Bounds on the lowest ²Σ⁺ and ⁴Π levels of BeLiH⁵⁺ (line, R = 0.6 bohr)

Three electrons move in the continuum around fixed nuclei: Li, Be and H lie on a line in that order, with spacing R, where R = 0.6. In atomic units Ĥ = h₁ + h₂ + h₃ + 1/r₁₂ + 1/r₁₃ + 1/r₂₃, with h = −∇²/2 − 3/r_Li − 4/r_Be − 1/r_H. Energies omit the nuclear repulsion, 4/0.6 + 12/0.6 + 3/1.2 ≈ 29.167. The point group is C∞v, of whose rotations about the z axis only multiples of 45° are used to sort the states. In each of the sectors ²Σ⁺ (totally symmetric) and ⁴Π (transforming like x), the levels are E₀ ≤ E₁ ≤ …, with each multiplet counted once. Enclose E₀.

Bounds are rounded outwards (lower ones and ρ down, upper ones up). Percentage gaps come from the printed numbers.

The simplest bound unites the centres. With the hydrogen-like g_A = −∇²/2 − 8/r_A, h = (3/8)g_Li + (1/2)g_Be + (1/8)g_H, so dropping the repulsion and filling each g's shells gives at least −72 for doublets (1s² 2s) and −48 for quartets (1s 2s 2p). The states of h below −1.56 are counted by the eigenvalues above 1 of its Birman–Schwinger kernel. Expanding that in 1950 Sturmians, with a bound on the rest, shows that eigenvalue number 31 is at most 0.942, so there are only 30: 10×σ + 6×π + 3×δ + φ. Gaussian orbitals |i⟩ approximate those, and 3×σ + 2×π more allow for correlation. Bounds on their residuals prove h ≥ Σ eᵢ|i⟩⟨i| − 1.56(1 − P), where P projects on all 37. These are the main ones used below, with their radius about the centre of charge, their mean inverse distance from each kind of centre (which shows where they sit) and their e:

orbital | √⟨r²⟩ | ⟨1/r_Li⟩ | ⟨1/r_Be⟩ | ⟨1/r_H⟩ | e
1σ | 0.423 | 2.14 | 3.85 | 1.45 | −14.976
2σ | 0.669 | 2.89 | 2.05 | 1.29 | −9.321
1π | 0.887 | 1.28 | 1.45 | 1.02 | −6.204
3σ | 1.13 | 0.97 | 1.50 | 1.47 | −5.640
4σ | 1.3 | 1.15 | 0.97 | 1.15 | −4.121
5σ | 1.6 | 0.98 | 0.88 | 0.68 | −3.671
2π | 1.4 | 0.90 | 0.88 | 0.87 | −3.594
1δ | 1.6 | 0.75 | 0.78 | 0.68 | −3.252
3π | 2.0 | 0.67 | 0.73 | 0.59 | −3.021
1φ | 2.5 | 0.47 | 0.47 | 0.45 | −1.932

Without repulsion a configuration has its bare energy, the sum of its e. Bazley's projection restores part of the repulsion: by Cauchy–Schwarz, 1/r₁₂ is at least the operator that is (Q r₁₂ Q)⁻¹ on a set Q of orbital pairs and 0 elsewhere. One use of it is to split Ĥ into pairs, as half the sum of hᵢ + hⱼ + 2/rᵢⱼ. Each term is then above −21.689 (³Σ⁺) as a triplet and −25.710 (¹Σ⁺) as a singlet. That gives (3/4)(−21.689 − 25.710) ≥ −35.550 for doublets, which have on average 3/2 pairs of each kind, and (3/2)(−21.689) ≥ −32.534 for quartets, whose three pairs are all triplets. With the three projected repulsions kept together, a state with an electron outside P is only known to lie above the other two electrons' bound plus that electron's −1.56. That is a ceiling on the bounds, at −27.761 − 1.56 = −29.321 for doublets and −22.972 − 1.56 = −24.532 for quartets. With all pairs in Q, the sectors with the lowest bounds are:

sector | lowest configuration | bare | configurations | E₀ ≥
²Σ⁺ | (1σ)² 2σ | −14.976 − 14.976 − 9.321 = −39.273 | 1933 | −34.191
²Π | (1σ)² 1π | −14.976 − 14.976 − 6.204 = −36.156 | 2816 | −31.640
²Δ | (1σ)² 1δ | −14.976 − 14.976 − 3.252 = −33.204 | 2081 | −29.671
²Φ | (1σ)² 1φ | −14.976 − 14.976 − 1.932 = −31.884 | 1402 | ceiling
⁴Π | 1σ 2σ 1π | −14.976 − 9.321 − 6.204 = −30.501 | 1313 | −27.001
⁴Σ⁺ | 1σ 2σ 3σ | −14.976 − 9.321 − 5.640 = −29.937 | 797 | −26.794
⁴Δ | 1σ 2σ 1δ | −14.976 − 9.321 − 3.252 = −27.549 | 955 | −24.910
⁴Σ⁻ | 1σ (1π)² | −14.976 − 6.204 − 6.204 = −27.384 | 667 | ceiling
⁴Φ | 1σ 2σ 1φ | −14.976 − 9.321 − 1.932 = −26.229 | 634 | ceiling

The next bare energies in ²Σ⁺ are (1σ)² 3σ at −35.592, (1σ)² 4σ at −34.073 and (1σ)² 5σ at −33.623. The next bare energies in ⁴Π are 1σ 2σ 2π at −27.891, 1σ 2σ 3π at −27.318 and 1σ 1π 3σ at −26.820. With Q limited to pairs of the lowest orbitals (32 s in all), the ceiling and the first two levels' bounds are:

orbitals | ²Σ⁺ ceiling | E₀ ≥ | E₁ ≥ | ⁴Π ceiling | E₀ ≥ | E₁ ≥
2 | −29.602 | −34.751 | −33.683 | −24.665 | −29.310 | −26.822
4 | −29.587 | −34.737 | −33.668 | −24.665 | −27.299 | −26.700
5 | −29.524 | −34.642 | −32.086 | −24.637 | −27.262 | −26.672
7 | −29.515 | −34.576 | −31.756 | −24.615 | −27.233 | −26.650
13 | −29.509 | −34.563 | −31.745 | −24.613 | −27.174 | −25.225
18 | −29.494 | −34.537 | −31.692 | −24.606 | −27.165 | −25.209
30 | −29.483 | −34.512 | −31.668 | −24.600 | −27.142 | −25.188
33 | −29.476 | −34.465 | −31.655 | −24.590 | −27.109 | −25.155
37 | −29.321 | −34.191 | −31.415 | −24.532 | −27.001 | −25.094

For a normalized ψ of K symmetrized correlated Gaussians, λ = ⟨Ĥ⟩ is an upper bound and r = (Ĥ − λ)ψ is the residual. If λ < ρ ≤ E₁, then (Ĥ − E₀)(Ĥ − ρ) ≥ 0, which gives Temple's E₀ ≥ λ − ‖r‖²/(ρ − λ). Even with half its kinetic energy, h is certified to stay above −24. So with T the electrons' kinetic energy and any s > 0, Ĥ + c ≥ (T + s)/2 for c = 72 + s/2. Dividing the product by Ĥ + c discounts the residual's short wavelengths, and gives the weighted bound E₀ ≥ λ − μ(ρ + c)/(ρ − λ) for a certified μ ≥ 2⟨r|(T + s)⁻¹|r⟩. Both norms are rounded up far enough to cover the rounding of λ.

²Σ⁺ has ρ = −31.42, s = 20 and c = 82:

K | λ | ‖r‖² | μ | Temple's bound | weighted bound | seconds
4 | −32.971 | 169 | 1.27 | −142.0 | −74.388 | 0.2
8 | −33.442 | 122 | 0.640 | −93.8 | −49.452 | 0.5
16 | −33.738 | 101 | 0.300 | −77.4 | −40.285 | 1.4
32 | −33.866 | 56.5 | 0.0880 | −57.0 | −35.686 | 3.6
64 | −33.901 | 28.1 | 0.0241 | −45.3 | −34.393 | 10
128 | −33.910 | 14.8 | 0.00553 | −39.86 | −34.023 | 37
256 | −33.9124 | 7.82 | 0.00122 | −37.05 | −33.9372 | 140

In the last row ρ − λ = 2.4924, so the weighted bound subtracts 0.00122·50.58/2.4924 ≤ 0.0248.

⁴Π has ρ = −25.094, s = 20 and c = 82 (its Gaussians also reach ⁴Φ, which Bazley's bound puts above −24.532):

K | λ | ‖r‖² | μ | Temple's bound | weighted bound | seconds
2 | −25.564 | 122 | 1.42 | −285.2 | −197.493 | 0.2
4 | −26.312 | 106 | 0.746 | −113.4 | −61.166 | 0.3
8 | −26.666 | 72.9 | 0.336 | −73.1 | −38.830 | 0.8
16 | −26.823 | 52.7 | 0.153 | −57.4 | −31.859 | 2.2
32 | −26.899 | 32.9 | 0.0462 | −45.2 | −28.356 | 6.6
64 | −26.918 | 20.6 | 0.0152 | −38.3 | −27.393 | 21
128 | −26.924 | 10.1 | 0.00332 | −32.45 | −27.028 | 76

In the last row ρ − λ = 1.830, so the weighted bound subtracts 0.00332·56.906/1.830 ≤ 0.104.

Here are the lower bounds together. In brackets is each one's gap to the best upper bound, relative to the ionization energy (the ion's ground energy, from a separate trial function, less this level's upper bound: −27.589 + 33.912 = 6.323 for ²Σ⁺) and the mean electron repulsion (3.392 for ⁴Π).

method | ²Σ⁺ | ⁴Π
united centres | −72 (602%) | −48 (621%)
bare | −39.273 (85%) | −30.501 (105%)
pairs | −35.550 (26%) | −32.534 (165%)
Bazley, 37 orbitals | −34.191 (4.4%) | −27.001 (2.3%)
Temple | −37.05 (50%) | −32.45 (163%)
weighted | −33.9372 (0.39%) | −27.028 (3.1%)
E₀ ∈ | [−33.9372, −33.9124] | [−27.001, −26.924]

⁴Π − ²Σ⁺ is in [6.9114, 7.0132], and the first row whose bound on ⁴Π proves that order is "bare". Adding at least 29.166 for the centres puts ²Σ⁺ above −4.772, at least 13.325 above separated ground-state Be²⁺ + Li²⁺ + H⁺ (at most −(4 − 5/16)² − 9/2 ≤ −18.097, by a screened 1s² trial function). Adding at least 29.166 for the centres puts ⁴Π above 2.165, at least 15.165 above separated ground-state Be³⁺ + Li²⁺ + H (−8 − 9/2 − 1/2 = −13). The lowest doublet is ²Σ⁺, as the same methods give ²Π ≥ −31.640, ²Δ ≥ −29.671 and at least −29.321 in every other sector. The lowest quartet is ⁴Π, as the same methods give ⁴Σ⁺ ≥ −26.794, ⁴Δ ≥ −24.910 and at least −24.532 in every other sector. The last trial functions have these means, which are not bounds (Σ runs over the electrons or their pairs, and equivalent centres are averaged):

state | kinetic energy | r₁₂ | Σ1/rᵢⱼ | Σ1/r_Li | Σ1/r_Be | Σ1/r_H
²Σ⁺ | 21.817 | 0.777 | 5.066 | 6.830 | 9.028 | 4.195
⁴Π | 19.167 | 1.05 | 3.392 | 5.999 | 6.947 | 3.701